Raising a lower bound with cutting planes, one fixed square at a time: 8 electrons in 5 orbitals of the nitrate ion with the three bonds at N each 8° out of plane

The nitrate ion (NO₃⁻, SMILES O=[N+]([O-])[O-], with its heavy atoms numbered from the left), with the three bonds at N each 8° out of plane. Bond lengths in Å: O1–N, N–O3, N–O4 1.24. We keep 8 electrons in 5 delocalized RHF/6-31G* orbitals, named by their main parts, and freeze the other 24. Filled in the mean field: 1 = π(O1–N) + π(N–O4), 2 = pz(O4) + p(O1), 3 = pz(O4) − p(O1), 4 = π(O1–N) − π(N–O4). Empty: 5 = p(O1) − py(N) + p(O3) + p(O4).

Let a_p and b_p remove an up and a down electron from orbital p, and E_pq = a_p†a_q + b_p†b_q. Then H = Σ h_pq E_pq + ½ Σ (pq|rs) (E_pq E_rs − δ_qr E_ps) is defined by these rounded integrals, with h_pq = h_qp and (pq|rs) = (qp|rs) = (rs|pq). Any others are set to zero. That can drop small repulsion integrals, apart from their mean field, which we add to h. With that and the rounding, this H is only a model of the active space. Energies are in millihartree.
h11 = −3347, h22 = −3343, h33 = −3314, h44 = −3294, h55 = −2710, h15 = −200
(11|11) = 474, (11|22) = 435, (11|33) = 437, (11|44) = 461, (11|55) = 468, (22|22) = 500, (22|33) = 509, (22|44) = 462, (22|55) = 401, (33|33) = 524, (33|44) = 473, (33|55) = 399, (44|44) = 502, (44|55) = 414, (55|55) = 540
(12|12) = 14, (13|13) = 13, (14|14) = 178, (15|15) = 106, (23|23) = 251, (24|24) = 18, (25|25) = 7, (34|34) = 20, (35|35) = 7, (45|45) = 90
(11|15) = −7, (22|15) = 48, (33|15) = 58, (44|15) = 67, (55|15) = −77
(12|25) = 8, (12|34) = −16, (13|24) = −15, (13|35) = 9, (14|23) = −180, (14|45) = 121, (23|45) = −126, (24|35) = −11, (25|34) = −11

E₀ is the lowest energy of this finite-basis H for 8 electrons with total spin 0. ⟨H⟩ is linear in the moments γ_pq = ⟨E_pq⟩ and Γ(pq|rs) = ⟨E_pq E_rs⟩ − δ_qr γ_ps, the spin-free one- and two-electron reduced density matrices (RDMs). As H is real, we can take the state to be real, with γ_pq = γ_qp and Γ(pq|rs) = Γ(rs|pq) = Γ(qp|sr). Minimizing ⟨H⟩ over all values of the moments that meet a chosen set of necessary conditions is a semidefinite program, and gives a lower bound (the variational 2-RDM method, or bootstrap).

Our operators are the excitations E_pq, the triplet excitations M_pq = √6 b_p†a_q, the singlet pairs S_pq = b_q a_p + b_p a_q, the triplet pairs T_pq = √6 a_q a_p, the hole pairs S† and T†, and c_p = √2 a_p and c†. The square roots only clear fractions. Averaging a state over all directions of its spin leaves γ and Γ unchanged, so we always do so, for trial states too. Then γ and Γ determine the averages of our operators' products. Normal ordering gives
⟨E_pq†E_rs⟩ = δ_pr γ_qs + Γ(qp|rs)
⟨M_pq†M_rs⟩ = 3δ_pr γ_qs − Γ(qp|rs) − 2Γ(qs|rp)
⟨S_pq†S_rs⟩ = Γ(pr|qs) + Γ(ps|qr)
For holes, add 2δ_pq w_rs + 2δ_rs w_pq − δ_ps w_rq − δ_rq w_ps to each Γ(pq|rs), where w = δ − γ.

The N-representability conditions that we impose are:
- Sum rules, two for the number of electrons and one for the total spin: Σ γ_pp = 8, Σ_r Γ(pq|rr) = 7γ_pq and Σ_r Γ(pr|rq) = −2γ_pq.
- Box bounds: 0 ≤ γ_pp ≤ 2, 0 ≤ Γ(pp|qq) ≤ 4, and any other γ is within ±1 and Γ within ±2.
- ⟨A†A⟩ ≥ 0 for each single operator A above.
- The square O†O has ⟨O†O⟩ ≥ 0 for every real combination O of the operators in a chosen basis, so that their moment matrix ⟨A†B⟩ is positive semidefinite. It has a block for each type of operator, and the constant 1 counts as type E. Complete blocks give the P (S, T), Q (S†, T†) and G (E, M) conditions. With only two holes, Q alone would already be exact.

This H is small enough to diagonalize, so we do that first. To make a trial state, we take the main kets of the exact lowest state, and optimize and round their amplitudes. This trial state, which we don't normalize, gives an upper bound. In its kets, pq creates the singlet pair a_p†b_q† + a_q†b_p†, and pp creates a_p†b_p†.
ψ = 200|11 22 33 44⟩ − 18|11 22 33 55⟩ − 17|22 33 44 55⟩ − 6|15 22 33 44⟩ − |11 22 44 55⟩
Its energy is U ≈ −14493.396, and its correlation energy, counted from its first ket, is 17.4. The orbitals hold 1.98, 2.00, 2.00, 1.98 and 0.03 electrons, each rounded separately. By the gap we mean U minus the lower bound, and by a gain or loss a rise or fall of the lower bound. We also solve with complete blocks beforehand, and use that bound and E₀ to judge our progress and decide when to stop.

We start with the operators that act only within orbitals {1, 3, 4, 5} or {2}:
Complete blocks: c, c†
Block E: all but E12, E21, E23, E24, E25, E32, E42 and E52
Block M: all but M12, M21, M23, M24, M25, M32, M42 and M52
Block S: all but S12, S23, S24 and S25
Block S†: all but S12†, S23†, S24† and S25†
Block T: all but T12, T23, T24 and T25
Block T†: all but T12†, T23†, T24† and T25†
The bound is then −17365.

Instead of enlarging the basis, we now add cutting planes: single conditions ⟨O†O⟩ ≥ 0, in which O has up to 4 terms with fixed coefficients. The most violated cut on a few operators is the lowest eigenvector of their moment matrix at the minimizer. We also try 1 − θ times that matrix plus θ times the trial state's, which favours an O that nearly annihilates ψ. The eigenvectors are scaled and rounded to integers.

If the square averages to −v at the minimizer and to s in ψ, then moving the minimizer a fraction v/(v + s) of the way to ψ satisfies the cut. So its gain has the ceiling gap × v/(v + s). At each step we search all the operators, in the basis or not, for small sets that give a violated cut, and shortlist up to ten by cheap estimates that use ψ. We make their cuts for θ = 0, 0.5, 0.8 and 0.95, and discard any that the minimizer satisfies. We try the rest by solving again, and keep the best. Those that we show or work through are picked afterwards: the winner, and a random sample that favours cuts from the same set. Choices are made before rounding, and ties or very near ties are broken arbitrarily. Gains, losses and computed bounds follow from the rounded gaps, so a very small gain or loss shows as zero. Moments, matrix entries, weights and other diagnostics are each rounded from unrounded values, so they can disagree in the last digits, or show as zero when small. Numbers are computed in floating point unless they are called proved. Proved bounds are rounded outwards, and the windows between them come from the printed numbers, as do percentages. By the minimizer we mean the optimal moments, taken near their analytic centre if they aren't unique.

The dual solution is a certificate: it writes ⟨H⟩ as the bound plus nonnegative terms, such as weighted squares. A term's slack is its value in ψ, so the slacks add up to the gap and show where the bound, or ψ, falls short. In a tight certificate, an operator's square can therefore have a large weight only if the operator nearly annihilates ψ. A certificate's split into squares isn't unique, so squares that we quote in different places can come from different splits.

Step 1. The gap is 2872. We try 8 cuts, and show 4.
Terms with most slack, taking at most one from each block: 360(2 − Γ(14|23)) has 720; 360(2 − Γ(14|32)) has 720; 252(2 − Γ(23|45)) has 504.
The minimizer has Γ(14|32) = 2 (0.00 in ψ; coefficient −360 in ⟨H⟩, counting every term with this moment) and Γ(23|45) = 2 (0.00 in ψ; coefficient −252 in ⟨H⟩). For A = M21, B = M25 and C = M34,
⟨A†A⟩ = 3γ11 − 2Γ(11|22) − Γ(12|21) = 0.00
⟨A†B⟩ = 3γ15 − Γ(12|25) − 2Γ(15|22) = 0, ⟨B†B⟩ = 3γ55 − 2Γ(22|55) − Γ(25|52) = 0.00
⟨A†C⟩ = −Γ(12|34) − 2Γ(14|32) = −6, ⟨B†C⟩ = −2Γ(23|45) − Γ(25|43) = −6, ⟨C†C⟩ = 3γ44 − 2Γ(33|44) − Γ(34|43) = 0.00
In ψ, these entries are 0; 0, 0; 0, 0, 0.00.
θ | O | ⟨O†O⟩ | in ψ | ceiling | gain
0 | A + B + C | −24 | <0.1 | 2872 | 717
0 | E14 − E23 − E32 + E45 | −16 | <0.1 | 2872 | 2012
0.8 | M21 + M25 + M34 + M43 | −48 | <0.1 | 2872 | 383
0.5 | M24 + M31 + M35 + M42 | −48 | <0.1 | 2872 | 391
We keep the square of E14 − E23 − E32 + E45. Since E45 puts an electron into the nearly full π(O1–N) − π(N–O4), it nearly annihilates ψ, and its square averages to only 0.016 there.

Step 2. The gap is 860. We try 7 cuts, and show 4.
Terms with most slack: 108(2 − Γ(14|23)) has 216; 108(2 − Γ(14|32)) has 216.
The minimizer has Γ(14|23) = 2 (0.00 in ψ; coefficient −360 in ⟨H⟩) and Γ(14|32) = 2 (0.00 in ψ; coefficient −360 in ⟨H⟩). For A = E14, B = E23 and C = E32,
⟨A†A⟩ = γ44 + Γ(14|41) = 0.02
⟨A†B⟩ = Γ(14|32) = 2, ⟨B†B⟩ = γ33 + Γ(23|32) = 0.00
⟨A†C⟩ = Γ(14|23) = 2, ⟨B†C⟩ = Γ(23|23) = 0.00, ⟨C†C⟩ = γ22 + Γ(23|32) = 0.00
In ψ, these entries are 0.02; 0, 0; 0, 0, 0.00.
θ | O | ⟨O†O⟩ | in ψ | ceiling | gain
0 | A − B − C | −8.0 | 0.02 | 858 | 431
0.8 | M14 + M23 + M41 | −24 | <0.1 | 860 | 184
0.5 | M14 + M32 + M41 | −24 | <0.1 | 860 | 184
0.8 | M24 + M31 | −12 | <0.1 | 860 | 228
We keep the square of E14 − E23 − E32. Since E32 puts an electron into the nearly full pz(O4) − p(O1), it nearly annihilates ψ, and its square averages to about 0 there.

Step 3. The gap is 429. We try 8 cuts, and show 5.
Terms with most slack: 32(2 − Γ(12|34)) has 64; 32(2 − Γ(12|43)) has 64; 30(2 − Γ(13|24)) has 60.
The minimizer has Γ(12|43) = 2 (0.00 in ψ; coefficient −32 in ⟨H⟩) and Γ(13|42) = 2 (0.00 in ψ; coefficient −30 in ⟨H⟩). For A = S14†, B = S23† and C = S45†,
⟨A†A⟩ = 2 − γ11 − γ44 + Γ(11|44) + Γ(14|41) = 0
⟨A†B⟩ = Γ(12|43) + Γ(13|42) = 4, ⟨B†B⟩ = 2 − γ22 − γ33 + Γ(22|33) + Γ(23|32) = 0
⟨A†C⟩ = −γ15 + Γ(14|45) + Γ(15|44) = 0, ⟨B†C⟩ = Γ(24|35) + Γ(25|34) = 4, ⟨C†C⟩ = 2 − γ44 − γ55 + Γ(44|55) + Γ(45|54) = 0
In ψ, these entries are 0; 0, 0; 0, 0, 0.
θ | O | ⟨O†O⟩ | in ψ | ceiling | gain
0 | A − B + C | −16 | 0 | 429 | 176
0 | E21 + E25 − E34 − E43 | −16 | <0.1 | 429 | 176
0.8 | E24 − E31 − E35 + E42 | −16 | <0.1 | 429 | 176
0.8 | M13 + M24 | −12 | <0.1 | 429 | 95
0 | M21 + M25 + M43 | −24 | <0.1 | 429 | 147
We keep the square of S14† − S23† + S45†.

Step 4. The gap is 253.1. We try 7 cuts, and show 5.
Slack in each block or other part of the certificate, leaving out any that rounds to zero: box bounds 248, cuts 3, M 1, S† 1.
The minimizer has Γ(12|34) = 2 (0.00 in ψ; coefficient −32 in ⟨H⟩) and Γ(13|24) = 2 (0.00 in ψ; coefficient −30 in ⟨H⟩). For A = M14, B = M23, C = M32 and D = M41,
⟨A†A⟩ = 3γ44 − 2Γ(11|44) − Γ(14|41) = 0.09
⟨A†B⟩ = −2Γ(12|34) − Γ(14|32) = −4.01, ⟨B†B⟩ = 3γ33 − 2Γ(22|33) − Γ(23|32) = 0.00
⟨A†C⟩ = −2Γ(13|24) − Γ(14|23) = −4.01, ⟨B†C⟩ = −3Γ(23|23) = 0.00, ⟨C†C⟩ = 3γ22 − 2Γ(22|33) − Γ(23|32) = 0.00
⟨A†D⟩ = −3Γ(14|14) = −0.07, ⟨B†D⟩ = −2Γ(13|24) − Γ(14|23) = −4.01, ⟨C†D⟩ = −2Γ(12|34) − Γ(14|32) = −4.01, ⟨D†D⟩ = 3γ11 − 2Γ(11|44) − Γ(14|41) = 0.06
In ψ, these entries are 0.05; 0, 0; 0, 0, 0.00; −0.05, 0, 0, 0.05.
θ | O | ⟨O†O⟩ | in ψ | ceiling | gain
0 | A + B + C + D | −32 | <0.1 | 253 | 120.2
0.8 | E12 + E21 − E34 − E43 | −16 | <0.1 | 253 | 39.8
0.95 | E21 + E25 − E34 | −8.0 | <0.01 | 253 | 87.9
0 | E21 − E34 | −4.0 | <0.01 | 253 | 63.9
0.8 | M14 + M32 + M41 | −16 | <0.1 | 253 | 120.2
We keep the square of M14 + M23 + M32 + M41.

Step 5. The gap is 132.9. We try 8 cuts, and show 6.
Slack by part: box bounds 128, cuts 3, M 1, S† 1.
Terms with most slack: 22(2 − Γ(24|53)) has 44; 22(2 − Γ(25|43)) has 44; 5.6(2 − Γ(12|43)) has 11.
The minimizer has Γ(24|53) = 2 (0.00 in ψ; coefficient −22 in ⟨H⟩). For A = E24 and B = E35,
⟨A†A⟩ = γ44 + Γ(24|42) = 0.00
⟨A†B⟩ = Γ(24|53) = 2, ⟨B†B⟩ = γ55 + Γ(35|53) = 0.00
In ψ, these entries are 0; 0, 0.00.
θ | O | ⟨O†O⟩ | in ψ | ceiling | gain
0 | A − B | −4.0 | <0.01 | 133 | 44.0
0.8 | E24 + E31 − E35 − E42 | −16 | <0.1 | 133 | 24.0
0.5 | E24 − E35 − E42 | −8.0 | 0.02 | 133 | 31.9
0.5 | E25 − E34 | −4.0 | <0.01 | 133 | 44.0
0.95 | 2 E25 − E34 + E43 | −16 | <0.1 | 133 | 31.9
0.95 | M25 − M43 | −12 | <0.1 | 133 | 23.9
We keep the square of E24 − E35.

Step 6. The gap is 88.9. We try 11 cuts, and show 4.
Terms with most slack: 22(2 − Γ(25|43)) has 44; 5.6(2 − Γ(12|43)) has 11.
The minimizer has Γ(24|35) = −2 (0.00 in ψ; coefficient −22 in ⟨H⟩) and Γ(25|34) = −2 (0.00 in ψ; coefficient −22 in ⟨H⟩). For A = M25 and B = M43,
⟨A†A⟩ = 3γ55 − 2Γ(22|55) − Γ(25|52) = 0.00
⟨A†B⟩ = −2Γ(24|35) − Γ(25|34) = 6, ⟨B†B⟩ = 3γ33 − 2Γ(33|44) − Γ(34|43) = 0.06
In ψ, these entries are 0; 0, 0.05.
θ | O | ⟨O†O⟩ | in ψ | ceiling | gain
0 | A − B | −12 | <0.1 | 89 | 23.8
0 | E25 − E34 | −4.0 | <0.01 | 89 | 44.0
0.8 | 3 M13 + 3 M24 − M53 | −138 | 5.4 | 86 | 28.7
0 | M21 − M25 + M43 | −24 | <0.1 | 89 | 23.9
We keep the square of E25 − E34.

Step 7. The gap is 44.9. We try 10 cuts, and show 3.
Slack by part: box bounds 40.0, cuts 3.5, M 0.7, S† 0.7.
The minimizer has Γ(12|43) = 2 (0.00 in ψ; coefficient −32 in ⟨H⟩) and Γ(13|42) = 2 (0.00 in ψ; coefficient −30 in ⟨H⟩). For A = S14†, B = S23† and C = S45†,
⟨A†A⟩ = 2 − γ11 − γ44 + Γ(11|44) + Γ(14|41) = 0
⟨A†B⟩ = Γ(12|43) + Γ(13|42) = 4, ⟨B†B⟩ = 2 − γ22 − γ33 + Γ(22|33) + Γ(23|32) = 0
⟨A†C⟩ = −γ15 + Γ(14|45) + Γ(15|44) = 0, ⟨B†C⟩ = Γ(24|35) + Γ(25|34) = −4, ⟨C†C⟩ = 2 − γ44 − γ55 + Γ(44|55) + Γ(45|54) = 0
In ψ, these entries are 0; 0, 0; 0, 0, 0.
θ | O | ⟨O†O⟩ | in ψ | ceiling | gain
0 | A − B − C | −16 | 0 | 45 | 32.0
0.95 | M12 + M34 | −12 | <0.1 | 45 | 23.8
0 | M21 − M25 + M43 | −24 | <0.1 | 45 | 23.9
We keep the square of S14† − S23† − S45†.

Step 8. The gap is 12.93. We try 10 cuts, and show 5.
The minimizer has Γ(13|24) = −2 (0.00 in ψ; coefficient −30 in ⟨H⟩) and Γ(13|42) = −2 (0.00 in ψ; coefficient −30 in ⟨H⟩). For A = E24, B = E31 and C = E42,
⟨A†A⟩ = γ44 + Γ(24|42) = 0.00
⟨A†B⟩ = Γ(13|24) = −2, ⟨B†B⟩ = γ11 + Γ(13|31) = 0.00
⟨A†C⟩ = Γ(24|24) = 0.00, ⟨B†C⟩ = Γ(13|42) = −2, ⟨C†C⟩ = γ22 + Γ(24|42) = 0.02
In ψ, these entries are 0; 0, 0.00; 0, 0, 0.02.
θ | O | ⟨O†O⟩ | in ψ | ceiling | gain
0 | A + B + C | −8.0 | 0.02 | 12.9 | 7.98
0.95 | 2B + A + C | −16 | <0.1 | 12.9 | 7.99
0.8 | 2 E24 + E13 + E31 | −16 | <0.1 | 12.9 | 7.98
0.5 | E13 + E24 + E31 + E42 | −16 | <0.1 | 12.9 | 7.97
0 | E24 + E31 | −4.0 | <0.01 | 12.9 | 4.00
We keep the square of 2 E31 + E24 + E42.

Step 9. The gap is 4.94. We try 11 cuts, and show 5.
Terms with most slack: the square of E14 − E23 − E32 + E45 with weight 126 has 2.7; the square of E14 − E23 − E32 with weight 46 has 0.7.
The minimizer has Γ(14|23) = 0.008 (0.000 in ψ; coefficient −360 in ⟨H⟩) and Γ(14|32) = 0.008 (0.000 in ψ; coefficient −360 in ⟨H⟩). For A = E23, B = E32 and C = E41,
⟨A†A⟩ = γ33 + Γ(23|32) = 0.00012
⟨A†B⟩ = Γ(23|23) = 0.00015, ⟨B†B⟩ = γ22 + Γ(23|32) = 0.0002
⟨A†C⟩ = Γ(14|23) = 0.0076, ⟨B†C⟩ = Γ(14|32) = 0.0076, ⟨C†C⟩ = γ11 + Γ(14|41) = 0.0205
In ψ, these entries are 0; 0, 0.00005; 0, 0, 0.016.
θ | O | ⟨O†O⟩ | in ψ | ceiling | gain
0 | 2A + 2B − C | −0.038 | 0.016 | 3.5 | 0.58
0.8 | 5A + 4B − C | −0.10 | 0.017 | 4.2 | 0.00
0.95 | 31A + B − C | −0.34 | 0.016 | 4.7 | 0.00
0.8 | E24 + E31 | −0.0093 | 0.00005 | 4.9 | 0.00
0 | T12† + T34† | −0.025 | 0 | 4.9 | 0.00
We keep the square of 2 E23 + 2 E32 − E41.

Step 10. The gap is 4.36. We try 16 cuts, and show 8.
Slack by part: E 0.01, cuts 3.09, M 0.45, S† 0.81.
The minimizer has Γ(23|54) = 0.006 (0.000 in ψ; coefficient −252 in ⟨H⟩) and Γ(45|45) = −0.23 (−0.18 in ψ; coefficient 90 in ⟨H⟩). For A = E23, B = E45 and C = E54,
⟨A†A⟩ = γ33 + Γ(23|32) = 0.0003
⟨A†B⟩ = Γ(23|54) = 0.0064, ⟨B†B⟩ = γ55 + Γ(45|54) = 0.0266
⟨A†C⟩ = Γ(23|45) = 0.0064, ⟨B†C⟩ = Γ(45|45) = −0.228, ⟨C†C⟩ = γ44 + Γ(45|54) = 1.95
In ψ, these entries are 0; 0, 0.01593; 0, −0.177, 1.97.
θ | O | ⟨O†O⟩ | in ψ | ceiling | gain
0 | 8A − 8B − C | −0.90 | 0.16 | 3.7 | 0.00
0.5 | 9A − 9B − C | −1.1 | 0.07 | 4.1 | 0.00
0.8 | 11A − 10B − C | −1.5 | 0.02 | 4.3 | 0.00
0.95 | 12A − 11B − C | −1.6 | <0.01 | 4.4 | 0.00
0.5 | 9 E45 − 6 E23 − 6 E32 + E54 | −1.5 | 0.07 | 4.2 | 0.35
0.5 | 9 M45 + 7 M23 + 7 M32 − M54 | −1.6 | 0.23 | 3.8 | 0.16
0.95 | M24 + M35 | −0.024 | 0.0001 | 4.3 | 0.00
0.5 | T12† + T34† | −0.019 | 0 | 4.4 | 0.00
We keep the square of 9 E45 − 6 E23 − 6 E32 + E54. To see why E45 and E54 go together, note that E45|11 22 33 55⟩ = E54|11 22 33 44⟩. These kets have amplitudes −18 and 200 in ψ, so they cancel in E45 + 0.09 E54. Its square averages to 0.00001 in ψ, against 0.016 for E45 alone.

Step 11. The gap is 4.01. We try 12 cuts, and show 4.
The minimizer has Γ(24|53) = 0.013 (0.000 in ψ; coefficient −22 in ⟨H⟩). For A = E24 and B = E35,
⟨A†A⟩ = γ44 + Γ(24|42) = 0.0006
⟨A†B⟩ = Γ(24|53) = 0.0134, ⟨B†B⟩ = γ55 + Γ(35|53) = 0.026
In ψ, these entries are 0; 0, 0.000.
θ | O | ⟨O†O⟩ | in ψ | ceiling | gain
0 | 2A − B | −0.025 | <0.0001 | 4.0 | 0.13
0 | 4 E24 + 2 E31 + E13 | −0.16 | 0.020 | 3.6 | 0.00
0 | 3 E21 − E34 − E43 | −0.055 | 0.018 | 3.0 | 0.02
0.95 | 2 E25 − E34 | −0.013 | <0.0001 | 4.0 | 0.07
We keep the square of 2 E24 − E35.

Step 12, showing only what we keep:
step | gap | θ | O | ⟨O†O⟩ | in ψ | ceiling | gain
12 | 3.88 | 0 | 2 E25 − E34 | −0.010 | <0.0001 | 3.9 | 0.04

With 12 cuts, the bound is −14497.24 and the gap is 3.84. We stop here, because our limited search finds no candidate that gains much, though a wider one might. These are the cuts' weights in the final certificate, and what each is now worth:
step | gain when added | weight now | loss if removed now
1 | 2012 | 82 | 33.9
2 | 431 | 42 | 0.15
3 | 176 | 13 | 216.0
4 | 120.2 | 4.0 | 128.3
5 | 44.0 | 0 | 0.00
6 | 44.0 | 0 | 0.00
7 | 32.0 | 2.5 | 40.0
8 | 7.99 | 0.50 | 7.96
9 | 0.58 | 24 | 0.78
10 | 0.35 | 0.73 | 0.52
11 | 0.13 | 5.5 | 0.10
12 | 0.04 | 5.5 | 0.04
Putting the cuts' terms into the basis instead (8 more operators), so that the solver can choose the coefficients, leaves a gap of 2.127.

Completing every block, which gives all of P, Q and G, would leave a gap of 0.016. Adding the T1 and T2 conditions as well, ⟨O†O + OO†⟩ ≥ 0 for every cubic O, would leave 0.016.

The sum-of-squares certificate for the conditions that we chose, rounded to rational numbers and verified in exact arithmetic, proves E₀ ≥ −14497.24.

With the trial state, we have proved −14497.24 ≤ E₀ ≤ −14493.39, a window of 3.85, or 22% of ψ's correlation energy. Our earlier diagonalization gave E₀ ≈ −14493.41, so the lower bound is off by 3.83 and the upper by 0.02.